The three lowest D levels of three bosons on a centre of charge 6, by Lehmann's method

Three identical spinless bosons of unit mass and charge −1 move around a fixed charge Z = 6. In the continuum and in atomic units, H = Σᵢ(pᵢ²/2 − 6/rᵢ) + Σᵢ<ⱼ 1/rᵢⱼ. The sector D has L = 2 and even parity, with multiplets at E₁ ≤ E₂ ≤ …. Enclose E₁, E₂ and E₃.

Bounds and ranges are rounded outwards (lower ends down, upper ends up), with c and η rounded up. Gaps and the last table's ranges come from the printed numbers.

For a large nuclear charge Z, first-order perturbation theory gives:
order as Z → ∞ | configuration | energy | at Z = 6
1 | 1s²3d | −(19/18)Z² + 0.8475Z | −32.92
2 | 1s²4d | −(33/32)Z² + 0.7502Z | −32.62
3 | 1s²5d | −(51/50)Z² + 0.7051Z | −32.49
4 | 1s²6d | −(73/72)Z² + 0.6806Z | −32.42

Lehmann's method needs a proved count of the D levels below some ρ. Bazley's inequality 1/r₁₂ ≥ P(P r₁₂ P)⁻¹P gives solvable Hamiltonians below H, where P projects on pairs from a set of hydrogenic and compact Slater-type orbitals. All omitted orbitals of each l are lowered to the first of them (marked ≥) and feel no repulsion, so the lowest state that uses one is infinitely degenerate, and caps every bound.
orbitals | states | cap (core + omitted orbitals) | E₁ ≥ | E₂ ≥ | E₃ ≥ | E₄ ≥
no repulsion | – | – | −38 | −37.125 | −36.72 | −36.5
1s, 3d–6d | 74 | S + ≥7d at −33.626 | −34.161 | −33.765 | −33.626 | −33.626
1s, 3d–8d + 5 compact | 492 | S + ≥9d at −32.757 | −33.437 | −33.041 | −32.858 | −32.759
1s, 3d–8d + 9 compact | 936 | S + ≥9d at −32.708 | −33.387 | −32.992 | −32.809 | −32.709
1s, 3d–8d + 14 compact | 1779 | S + ≥9d at −32.688 | −33.366 | −32.971 | −32.788 | −32.689
1s, 3d–8d + 25 compact | 5979 | S + ≥9d at −32.670 | −33.343 | −32.951 | −32.769 | −32.670
1s, 3d–9d + 25 compact | 6777 | S + ≥10d at −32.627 | −33.343 | −32.950 | −32.769 | −32.670

From above, 500 Gaussians exp(−Σ aᵢⱼ rᵢ·rⱼ) times (uₓ + iu_y)(vₓ + iv_y), with u and v linear in the rᵢ, projected on D, give E₁ ≤ −33.295382, E₂ ≤ −32.906332 and E₃ ≤ −32.72628. E₁ and E₂ are at least 0.34 apart; E₂ and E₃ are at least 0.13 apart; E₃ and E₄ are at least 0.056 apart. So exactly three levels lie below ρ = −32.670.

If (H − x)(H − ρ)/(H + c) is negative on a j-dimensional trial space, with H + c > 0, at least j levels lie between x and ρ. For normalized Ritz vectors ψᵢ with values Uᵢ, the inverse is needed only on Rᵢ = (H − Uᵢ)ψᵢ, and only from above (Goerisch). Split H into kinetic and potential energy, T + V. In this sector H ≥ −33.343, so a dilation gives 0.88T + V ≥ −33.343/0.88. Hence H + c ≥ 0.12(T + 4) for c = 38.37 ≥ 0.12 × 4 + 33.343/0.88. Heat kernels then give a matrix η ≥ ⟨Rᵢ,(T + 4)⁻¹Rⱼ⟩. As (ρ + c)/0.12 ≤ 47.5, level i loses about 47.5ηᵢᵢ/(ρ − Uᵢ) while that is well below the spacings. Otherwise a higher vector's loss can drag down the levels beneath it. The proved bounds solve the whole 3×3 problem, in ball arithmetic.
20 Gaussians (2.3 s):
  U₁ = −33.244, ‖R₁‖² = 220, η₁₁ = 0.0507, proved E₁ ≥ −38.19
  U₂ = −32.860, ‖R₂‖² = 219, η₂₂ = 0.0501, proved E₂ ≥ −36.69
  U₃ = −32.6834, ‖R₃‖² = 219, η₃₃ = 0.0489, proved E₃ ≥ −35.54
60 Gaussians (6.5 s):
  U₁ = −33.293, ‖R₁‖² = 68.9, η₁₁ = 0.00226, proved E₁ ≥ −34.145
  U₂ = −32.903, ‖R₂‖² = 68.7, η₂₂ = 0.00219, proved E₂ ≥ −33.465
  U₃ = −32.7238, ‖R₃‖² = 68.6, η₃₃ = 0.00212, proved E₃ ≥ −33.284
200 Gaussians (42 s):
  U₁ = −33.29535, ‖R₁‖² = 11.5, loss ≈ 47.5 × 3.65×10⁻⁵/0.625 = 0.0028, proved E₁ ≥ −33.29815
  U₂ = −32.90630, ‖R₂‖² = 13.6, loss ≈ 47.5 × 3.55×10⁻⁵/0.236 = 0.0071, proved E₂ ≥ −32.91357
  U₃ = −32.7262, ‖R₃‖² = 13.8, loss ≈ 47.5 × 5.18×10⁻⁵/0.0562 = 0.044, proved E₃ ≥ −32.7695
500 Gaussians (200 s):
  U₁ = −33.295382, ‖R₁‖² = 1.82, loss ≈ 47.5 × 4.11×10⁻⁶/0.625 = 3.1×10⁻⁴, proved E₁ ≥ −33.295695
  U₂ = −32.906332, ‖R₂‖² = 2.14, loss ≈ 47.5 × 4.48×10⁻⁶/0.236 = 9.0×10⁻⁴, proved E₂ ≥ −32.907237
  U₃ = −32.72628, ‖R₃‖² = 2.57, loss ≈ 47.5 × 6.41×10⁻⁶/0.0563 = 0.0054, proved E₃ ≥ −32.73168

Lower bounds with 500 Gaussians, and gaps relative to binding energies of about 0.889, 0.500 and 0.320:
method | E₁ | E₂ | E₃
comparison Hamiltonian | −33.343 (5.4%) | −32.950 (8.7%) | −32.769 (13%)
Lehmann without the weight 1/(H + c) | −78.6 (5100%) | −42.05 (1800%) | −36.05 (1000%)
one vector, ρ = the next comparison level | −33.295917 (0.060%) | −32.90786 (0.31%) | −32.73169 (1.7%)
one vector, ρ = the bound just proved for the level above | −33.295863 (0.054%) | −32.90754 (0.24%) | −32.73169 (1.7%)
all three vectors together | −33.295695 (0.035%) | −32.907237 (0.18%) | −32.73168 (1.7%)
For E₁, moving ρ from −32.950 to −32.670 by including the higher vectors narrows the gap by a factor of 1.7.

The D continuum starts at the lowest S level of two bosons, which a separate calculation puts in [−32.40626, −32.40624]. The best enclosures follow, with each binding energy also written as 8/ν². The last two columns are the trial states', and uncertified.
i | Eᵢ | Eᵢ − E₁ | binding | ν | ⟨Σrᵢ⟩ | repulsion
1 | [−33.295695, −33.295382] | 0 | [0.88912, 0.88946] | [2.99903, 2.99962] | 3.16 | 4.327
2 | [−32.907237, −32.906332] | [0.3881, 0.3894] | [0.50007, 0.50100] | [3.9960, 3.9998] | 5.78 | 3.939
3 | [−32.73168, −32.72628] | [0.5637, 0.5695] | [0.3200, 0.3255] | [4.957, 5.001] | 9.16 | 3.759